Weighted Anderson clusters for the spin-½ Heisenberg comb with two-spin teeth

Each cell n ∈ ℤ has spins aₙ, bₙ and cₙ of length ½ (ħ = 1), and

H = Σₙ [aₙ·aₙ₊₁ + 0.75 aₙ·bₙ − 2 bₙ·cₙ].

Bound the ground-state energy per cell, e, by sharing each coupling among its copies in a finite cluster, equally and then optimally.

Gaps and percentage ranges come from the printed, rounded bounds, and the ranges are rounded outwards (lower ends down, upper ends up).

If the translates of K add up to H, then e is at least K's lowest level. All bounds are verified and rounded outwards. On the consecutive sites a₁, b₁, c₁, a₂ (written a₁…a₂), equal shares give

K = a₁·a₂ + (3/4) a₁·b₁ − 2 b₁·c₁.

For total spin 1, with a₁ + b₁ and a₁ + b₁ + c₁ of lengths (0, ½), (1, ½) or (1, 3/2), the matrix is [[−9/16, −7√3/12, −√6/6], [−7√3/12, 65/48, −√2/6], [−√6/6, −√2/6, −35/48]]. The sectors of K begin at (1 − 2√37)/16 ≈ −0.698 for total spin 0 (2 multiplets), −1.3502 for 1 (3) and −0.0625 for 2 (1). So e ≥ −1.351.

On a₁…a₃, equal shares give

K = (1/2) (a₁·a₂ + a₂·a₃) + (3/8) (a₁·b₁ + a₂·b₂) − b₁·c₁ − b₂·c₂.

The sectors of K begin at −1.232 for total spin ½ (14 multiplets), −1.199 for 3/2 (14), −1.005 for 5/2 (6) and −0.0625 for 7/2 (1). So e ≥ −1.232.

The lowest multiplet has ⟨a₁·a₂⟩ = −0.34 and ⟨a₂·a₃⟩ = −0.54; ⟨a₁·b₁⟩ = −0.52 and ⟨a₂·b₂⟩ = −0.30; ⟨b₁·c₁⟩ = 0.238 and ⟨b₂·c₂⟩ = 0.244. To first order, moving part of a positive coupling to a copy with a higher mean, or of a negative coupling to a copy with a lower mean, raises the level, though the joint optimum need not follow this for every copy. Optimizing and rounding gives

K = 0.5 a₁·a₂ + 0.5 a₂·a₃ + 0.75 a₂·b₂ − 2 b₂·c₂.

The sectors of K begin at −1.190 for total spin ½, −1.190 for 3/2, −1.190 for 5/2 and −0.0625 for 7/2. So e ≥ −1.190. These shares leave b₁ and c₁ out altogether.

Matrix-product states of bond dimension χ give e ≤ −1.131 (χ = 2), −1.137 (χ = 4), −1.142 (χ = 8) and −1.143 (χ = 16 to 48). For 13 of the 28 clusters tried, picked by their results, the table has the lower bound with equal shares, that level's total spin, and the bound with optimized shares. A gap is the distance to −1.143 as a fraction of |e| ≈ 1.143.

cluster | spins | states | equal shares | total spin | gap | optimized | gap | time
a₁…a₂ | 4 | 16 | −1.351 | 1 | 18% | −1.351 | 18% | 0.01 s
a₁…b₂ | 5 | 32 | −1.354 | ½ | 18% | −1.347 | 18% | 0.01 s
a₁…c₂ | 6 | 64 | −1.347 | 0 | 18% | −1.347 | 18% | 0.01 s
a₁…a₃ | 7 | 128 | −1.232 | ½ | 7.8% | −1.190 | 4.1% | 0.03 s
a₁…b₃ | 8 | 256 | −1.239 | 0 | 8.4% | −1.189 | 4.0% | 0.07 s
a₁…c₃ | 9 | 512 | −1.217 | ½ | 6.5% | −1.188 | 3.9% | 0.09 s
a₁…a₄ | 10 | 1024 | −1.203 | 1 | 5.2% | −1.177 | 3.0% | 0.3 s
a₁…b₄ | 11 | 2048 | −1.208 | ½ | 5.7% | −1.175 | 2.8% | 0.7 s
b₁…c₄ | 11 | 2048 | −1.222 | degenerate | 6.9% | −1.188 | 3.9% | 0.8 s
c₁…a₅ | 11 | 2048 | −1.203 | degenerate | 5.2% | −1.177 | 3.0% | 0.3 s
a₁…c₄ | 12 | 4096 | −1.198 | 0 | 4.8% | −1.175 | 2.8% | 1 s
a₁…a₅ | 13 | 8192 | −1.189 | ½ | 4.0% | −1.164 | 1.8% | 2 s
a₁…b₅ | 14 | 16384 | −1.194 | 0 | 4.5% | −1.163 | 1.7% | 5 s

So −1.163 ≤ e ≤ −1.143. The lower bound comes from the row a₁…b₅, whose shares are listed below. Optimized, a₁…c₃ already beats the −1.189 of 13 spins with equal shares. The cluster b₁…c₄, which cuts a₁·a₂, a₁·b₁ on the left and a₄·a₅ on the right, leaves an optimized gap of 0.045, which is 1.4 times the 0.032 of a₁…b₄, which cuts a₀·a₁ on the left and a₄·a₅, b₄·c₄ on the right. On a₁…b₄ optimizing gains 0.033. With the rest kept equal, reweighting aₙ·aₙ₊₁ alone recovers 9% of the unrounded gain; aₙ·bₙ alone, 47%; bₙ·cₙ alone, 0.4% (separate gains need not add up).

On a₁…b₅, the rounded shares below, listed from left to right, prove e ≥ −1.163. At the optimum, some state of the lowest level gives all copies of a term one mean. The means are uncertified.

term | copies' means at equal shares | new shares | common mean at the optimum | trial state
aₙ·aₙ₊₁ | −0.45, −0.35, −0.38, −0.39 | 0.15, 0.35, 0.35, 0.15 | −0.377 | −0.352
aₙ·bₙ | −0.43, −0.35, −0.37, −0.36, −0.57 | 0.01, 0.22, 0.28, 0.23, 0.01 | −0.401 | −0.410
bₙ·cₙ | 0.24, 0.25, 0.24, 0.24 | 0, −0.62, −0.75, −0.63 | 0.242 | 0.242

The classical energy is −0.9375, so fluctuations deepen it by 21.9 to 24.1%. Linear spin-wave theory gives −1.1274, above [−1.163, −1.143].

With coupling J on bₙ·cₙ, the cluster a₁…a₃ has these rounded best shares. The upper bounds use χ ≤ 16.

J | equal-share bound | shares of aₙ·aₙ₊₁ | aₙ·bₙ | bₙ·cₙ | e ≥ | e ≤
−0.5 | −0.885 | 0.5, 0.5 | 0, 0.75 | 0, −0.5 | −0.844 | −0.792
−1 | −0.996 | 0.5, 0.5 | 0, 0.75 | 0, −1 | −0.954 | −0.905
−3 | −1.476 | 0.5, 0.5 | 0, 0.75 | 0, −3 | −1.433 | −1.387
−4 | −1.722 | 0.5, 0.5 | 0, 0.75 | 0, −4 | −1.679 | −1.633